Temple and Lehmann bounds for the attractive Hellmann potential in the g wave

In the continuum in three dimensions, H = −½∇² + V(r) in atomic units, with V(r) = −(1 + 10e^(−5r))/r. Bound the lowest level E with ℓ = 4, using N-term polynomials in r times r⁵ e^(−0.2r) or in r² times r⁵ e^(−0.0035r²) as reduced radial functions. Errors are relative to the binding energy.

Bounds are rounded outwards (lower ones down, upper ones up), and Temple's parameter ρ is rounded down. Errors and the gap come from the printed numbers; errors marked "under" are worst cases, rounded up.

Temple's bound, E ≥ ⟨H⟩ − σ²/(ρ − ⟨H⟩) with σ² = ⟨H²⟩ − ⟨H⟩², follows from (H − E)(H − ρ) ≥ 0. It needs a ρ above ⟨H⟩ and no higher than the rest of this sector's spectrum. Interval arithmetic shows V + 10/r² ≥ −0.011676 + 0.0031782192/sinh²(0.031r) − 0.0300199102 sech²(0.031r). That Pöschl–Teller potential, a constant plus ½[α²s(s − 1)/sinh²(αr) − α²b(b + 1) sech²(αr)] with α = 0.031, s = 3.12 and b = 7.42, adds ½[−α²(b − s − 2n)²] to that constant for n nodes. It therefore has its second level at −0.011676 + ½[−(0.031·2.3)²] ≈ −0.014218, so take ρ = −0.0143. For reference, node counting gives −0.0200000001 < E < −0.0199999999. The tables give the N-term Ritz upper bound, that state's variance and Temple bound, and Lehmann's lower bound. Brackets give errors from the middle of the node count's interval.

For u = r⁵ e^(−0.2r), Hu/u = −0.02 − 10e^(−5r)/r. ⟨e^(−5r)/r⟩ = 1024/5147278302366225 ≈ 1.98940×10⁻¹³, so ⟨H⟩ ≈ −0.02000000000. The square is 0.0004 + 0.4e^(−5r)/r + 100e^(−10r)/r², so ⟨H²⟩ ≈ 0.0004000000 + 8×10⁻¹⁴ + 3×10⁻¹⁴ ≈ 0.0004000000 and σ² ≈ 3.274×10⁻¹⁴, from unrounded values. Temple subtracts (3.274×10⁻¹⁴)/0.005700 ≈ 5.744×10⁻¹².
With u normalized and ru added, the matrices of 1, H and H² are S ≈ [[1, 27.5], [27.5, 825]], H ≈ [[−0.02, −0.55], [−0.55, −16]] and G ≈ [[0.0004, 0.011], [0.011, 0.314444]]. From the unrounded entries, Ritz's equation is λ² + 0.03272727275λ + 0.0002545454550 ≈ 0. Lehmann's bound, the best Temple bound in the span, is the root below ρ of det(G − ρH − λ(H − ρS)), here λ² + 0.025253695208λ + 0.00010507390404 ≈ 0.
N | Ritz | its σ² | its Temple bound | Lehmann
1 | −0.02000000000 (under 5×10⁻⁷%) | 3.27×10⁻¹⁴ | −0.02000000001 (under 6×10⁻⁷%) | −0.02000000001 (under 6×10⁻⁷%)
2 | −0.02000000000 (under 5×10⁻⁷%) | 3.27×10⁻¹⁴ | −0.02000000001 (under 6×10⁻⁷%) | −0.02000000001 (under 6×10⁻⁷%)
3 | −0.02000000000 (under 5×10⁻⁷%) | 3.27×10⁻¹⁴ | −0.02000000001 (under 6×10⁻⁷%) | −0.02000000001 (under 6×10⁻⁷%)
At N = 3, the Ritz state's innermost 1% of probability carries over 99% of σ², and its outermost 1% carries under 1%.

For u = r⁵ e^(−0.0035r²), Hu/u = −1/r + 0.0385 − 0.0000245r² − 10e^(−5r)/r. ⟨1/r⟩ = 64√70/(7875√π) ≈ 0.0383622, ⟨r²⟩ = 5500/7 ≈ 785.714 and ⟨e^(−5r)/r⟩ ≈ 1.93635×10⁻¹⁵, so ⟨H⟩ ≈ −0.0191122. The square is 1/r² − 0.077/r + 0.00148225 + 0.000049r − 0.0000018865r² + 0.00000000060025r⁴ + 20e^(−5r)/r² − 0.77e^(−5r)/r + 0.00049r e^(−5r) + 100e^(−10r)/r², so ⟨H²⟩ ≈ 0.0015555556 − 0.0029538893 + 0.0014822500 + 0.0013426770 − 0.0014822500 + 0.0004379375 + 2×10⁻¹⁴ − 1×10⁻¹⁵ + 4×10⁻¹⁸ + 2×10⁻¹⁶ ≈ 0.000382281 and σ² ≈ 0.000017005. Temple subtracts 0.000017005/0.0048122 ≈ 0.003534.
Adding r²u gives S ≈ [[1, 785.714], [785.714, 729592]], H ≈ [[−0.0191122, −15.0266], [−15.0266, −12978.1]] and G ≈ [[0.000382281, 0.298276], [0.298276, 249.789]]. From the unrounded entries, Ritz's equation is λ² + 0.0294807λ + 0.000198163 ≈ 0. Lehmann's is λ² + 0.0216564λ − 0.0000195766 ≈ 0.
N | Ritz | its σ² | its Temple bound | Lehmann
1 | −0.01911 (4.5%) | 0.0000170 | −0.0227 (14%) | −0.0227 (14%)
2 | −0.01911 (4.5%) | 0.0000170 | −0.0227 (14%) | −0.0226 (13%)
3 | −0.01978 (1.1%) | 8.18×10⁻⁶ | −0.0213 (6.5%) | −0.02082 (4.1%)
4 | −0.01979 (1.1%) | 7.98×10⁻⁶ | −0.0213 (6.5%) | −0.02081 (4.1%)
6 | −0.019932 (0.34%) | 4.39×10⁻⁶ | −0.02072 (3.6%) | −0.02041 (2.1%)
8 | −0.019972 (0.14%) | 2.59×10⁻⁶ | −0.02043 (2.2%) | −0.02024 (1.2%)
At N = 8 (1.8 s), the Ritz state's innermost 1% of probability carries 62% of σ², and its outermost 1% carries 4%.

With ρ = −0.0143, the tables give at best −0.02000000001 ≤ E ≤ −0.02000000000, a gap of 5.0×10⁻⁸%.